Contact forces on a line: energy bounds for AAB, AAAB, AAAAB and AAAAAB with masses 2 : 1

Particles on a continuous line, at zero total momentum, have H = Σpᵢ²/2mᵢ − Σgᵢⱼ δ(xᵢ − xⱼ), with ħ = 1, masses m_A = 2 and m_B = 1, and couplings g_AA = 3 and g_AB = 1. Like particles are bosons. Bound the bottom E of the spectrum of AAB, AAAB, AAAAB and AAAAAB, and test its stability.

Bounds given as decimals are rounded outwards (lower ones down, upper ones up), and decimal values of ε down. Percentages come from the printed numbers.

Pairs. If the kinetic energy is shared out as Σaᵢⱼpᵢⱼ², with pᵢⱼ conjugate to xᵢ − xⱼ, each attractive pair contributes at least −g²/4a. With μ the reduced mass, the naive a = 1/[2μ(N − 1)], for N particles, drops the pairs' overall motion, and Hall and Post's a = (mᵢ + mⱼ)/(2μΣm) does not. Their optimized version also mixes spectators' momenta into each pᵢⱼ (particles are numbered alphabetically). Percentages are gaps to the best upper bound, relative to its size.
For AAB, the attractive pairs AA and AB get a = (1/4, 3/8) and E ≥ −9 + 2 × (−2/3) = −31/3 (79%), or a = (2/5, 9/20) and E ≥ −45/8 + 2 × (−5/9) = −485/72 (16%). With p₁₂ = (p₁ − p₂)/2 and p₁₃ = (p₁ − p₃)/2 + (2/5)p₂, the shares can be a = (0.49307, 0.34626), rounded down, and E ≥ −6.008 (3.8%).
For AAAB, the attractive pairs AA and AB get a = (1/6, 1/4) and E ≥ 3 × (−27/2) + 3 × (−1) = −87/2 (108%), or a = (2/7, 9/28) and E ≥ 3 × (−63/8) + 3 × (−7/9) = −623/24 (24%). With p₁₂ = (p₁ − p₂)/2 and p₁₄ = (p₁ − p₄)/2 + (3/8)(p₂ + p₃), the shares can be a = (0.3285, 0.2314), rounded down, and E ≥ −23.79 (14%).
For AAAAB, the attractive pairs AA and AB get a = (1/8, 3/16) and E ≥ 6 × (−18) + 4 × (−4/3) = −340/3 (126%), or a = (2/9, 1/4) and E ≥ 6 × (−81/8) + 4 × (−1) = −259/4 (29%). With p₁₂ = (p₁ − p₂)/2 and p₁₅ = (p₁ − p₅)/2 + (3/8)(p₂ + p₃ + p₄), the shares can be a = (0.24732, 0.17122), rounded down, and E ≥ −60.43 (21%).
For AAAAAB, the attractive pairs AA and AB get a = (1/10, 3/20) and E ≥ 10 × (−45/2) + 5 × (−5/3) = −700/3 (138%), or a = (2/11, 9/44) and E ≥ 10 × (−99/8) + 5 × (−11/9) = −4675/36 (33%). With p₁₂ = (p₁ − p₂)/2 and p₁₆ = (p₁ − p₆)/2 + (3/8)(p₂ + p₃ + p₄ + p₅), the shares can be a = (0.1983, 0.1358), rounded down, and E ≥ −122.67 (25%).

Orderings. Cut space into the orderings of the particles, and split each contact's g into shares y and y′ for the two orderings that meet there. In one ordering, give the particles numbers u that step up by y from left to right. Completing the squares |∂ᵢΨ + 2mᵢuᵢΨ|², with Σmu shifted to 0, absorbs those shares and leaves the energy ε = −2[Σmu² − (Σmu)²/Σm], so E ≥ min ε. One choice is y = g/2. Another is Barta's, 2mᵢuᵢ = −∂ᵢ ln ψ for ψ = exp(−Σκᵢⱼ|xᵢ − xⱼ|) with κ = μg, and then ε is ψ's local energy. Mirror images are counted together.
For AAB, κ = 3 (AA) and 2/3 (AB).
ordering | ε for y = g/2 | 2mu from ψ | its ε
AAB | −7 | −11/3, 7/3, 4/3 | −101/18
ABA | −2 | −11/3, 0, 11/3 | −121/18
Halving is limited by AAB, where u = (0, 3/2, 2) and E ≥ −2[17/2 − 5²/5] = −7 (21%). Barta's choice is limited by ABA, and gives E ≥ −121/18 (16%).
For AAAB, κ = 3 (AA) and 2/3 (AB).
ordering | ε for y = g/2 | 2mu from ψ | its ε
AAAB | −174/7 | −20/3, −2/3, 16/3, 2 | −61/3
AABA | −94/7 | −20/3, −2/3, 2/3, 20/3 | −203/9
Halving is limited by AAAB, where u = (0, 3/2, 3, 7/2) and E ≥ −2[139/4 − (25/2)²/7] = −174/7 (19%). Barta's choice is limited by AABA, and gives E ≥ −203/9 (8.1%).
For AAAAB, κ = 3 (AA) and 2/3 (AB).
ordering | ε for y = g/2 | 2mu from ψ | its ε
AAAAB | −526/9 | −29/3, −11/3, 7/3, 25/3, 8/3 | −49
AAABA | −361/9 | −29/3, −11/3, 7/3, 4/3, 29/3 | −157/3
AABAA | −34 | −29/3, −11/3, 0, 11/3, 29/3 | −481/9
Halving is limited by AAAAB, where u = (0, 3/2, 3, 9/2, 5) and E ≥ −2[88 − 23²/9] = −526/9 (17%). Barta's choice is limited by AABAA, and gives E ≥ −481/9 (6.7%).
For AAAAAB, κ = 3 (AA) and 2/3 (AB).
ordering | ε for y = g/2 | 2mu from ψ | its ε
AAAAAB | −1235/11 | −38/3, −20/3, −2/3, 16/3, 34/3, 10/3 | −865/9
AAAABA | −955/11 | −38/3, −20/3, −2/3, 16/3, 2, 38/3 | −905/9
AAABAA | −815/11 | −38/3, −20/3, −2/3, 2/3, 20/3, 38/3 | −925/9
Halving is limited by AAAAAB, where u = (0, 3/2, 3, 9/2, 6, 13/2) and E ≥ −2[709/4 − (73/2)²/11] = −1235/11 (15%). Barta's choice is limited by AAABAA, and gives E ≥ −925/9 (5.0%).

Best shares. Maximizing min ε, with y + y′ ≥ g at each contact, is a convex problem, whose solution is rounded here. The last column compares its multipliers with the orderings' probabilities in the best one-term trial state shown below, each rounded so that they add up to 1. For AAB:
ordering | y | ε | probability
AAB | 1.5, 0.149 | −5.794 | 0.826 / 0.841
ABA | 0.851, 0.851 | −5.794 | 0.174 / 0.159
So E ≥ −5.794, and with six decimals in y, E ≥ −5.7933 (0.088%, 0.06 s).
For AAAB:
ordering | y | ε | probability
AAAB | 1.5, 1.5, −0.204 | −20.880 | 0.739 / 0.750
AABA | 1.5, 0.5, 1.204 | −20.879 | 0.261 / 0.250
So E ≥ −20.880 (0.067%, 0.01 s).
For AAAAB:
ordering | y | ε | probability
AAAAB | 1.5, 1.5, 1.5, −0.558 | −50.09 | 0.684 / 0.720
AAABA | 1.5, 1.5, 0.147, 1.558 | −50.09 | 0.223 / 0.198
AABAA | 1.5, 0.853, 0.853, 1.5 | −50.12 | 0.093 / 0.082
So E ≥ −50.12, and with six decimals in y, E ≥ −50.092 (0.040%, 0.02 s).
For AAAAAB:
ordering | y | ε | probability
AAAAAB | 1.5, 1.5, 1.5, 1.5, −0.912 | −97.93 | 0.644 / 0.684
AAAABA | 1.5, 1.5, 1.5, −0.206, 1.912 | −97.94 | 0.201 / 0.180
AAABAA | 1.5, 1.5, 0.5, 1.206, 1.5 | −97.94 | 0.155 / 0.136
So E ≥ −97.94, and with six decimals in y, E ≥ −97.930 (0.027%, 0.02 s).

Upper bounds. The state exp(−Σ c × gap between neighbours) is continuous if each rate c depends only on the two groups that the gap separates, and an ordering then has weight Π1/c, as does its mirror image.
For AAB, ψ has c = 11/3 (A|AB) and 4/3 (B|AA), and the weighted mean of its ε gives E ≤ −451/78. Rates (3.7, 1.4) give −5.7854, and a sum of six such terms gives −5.7882 (0.2 s).
For AAAB, ψ has c = 20/3 (A|AAB), 2 (B|AAA) and 22/3 (AA|AB), and the weighted mean of its ε gives E ≤ −271/13. Rates (6.6, 2.2, 7.4) give −20.862, and a sum of six such terms gives −20.866 (0.2 s).
For AAAAB, ψ has c = 29/3 (A|AAAB), 8/3 (B|AAAA), 40/3 (AA|AAB) and 11 (AB|AAA), and the weighted mean of its ε gives E ≤ −1951/39. A sum of six such terms gives −50.072 (1.1 s).
For AAAAAB, ψ has c = 38/3 (A|AAAAB), 10/3 (B|AAAAA), 58/3 (AA|AAAB), 44/3 (AB|AAAA) and 20 (AAA|AAB), and the weighted mean of its ε gives E ≤ −3815/39. A sum of six such terms gives −97.904 (2.7 s).

Result. The same method bounds the fragments, whose energies are the break-up thresholds. For AAB, −5.7933 ≤ E ≤ −5.7882. The thresholds obey E(AA) ≥ −9/2 and E(AB) ≥ −1/3, so AAB is stable by at least 1.2. For AAAB, −20.880 ≤ E ≤ −20.866. The thresholds obey E(AAA) ≥ −18.000, E(AAB) ≥ −5.794 and E(AB) + E(AA) ≥ −4.834, so AAAB is stable by at least 2.8. For AAAAB, −50.092 ≤ E ≤ −50.072. The thresholds obey E(AAAA) ≥ −45.000, E(AAAB) ≥ −20.880, E(AAA) + E(AB) ≥ −18.334 and E(AAB) + E(AA) ≥ −10.294, so AAAAB is stable by at least 5.0. For AAAAAB, −97.930 ≤ E ≤ −97.904. The thresholds obey E(AAAAA) ≥ −90.000, E(AAAAB) ≥ −50.092, E(AAAA) + E(AB) ≥ −45.334 and E(AAAB) + E(AA) ≥ −25.380, and the rest are no lower than the last, so AAAAAB is stable by at least 7.9.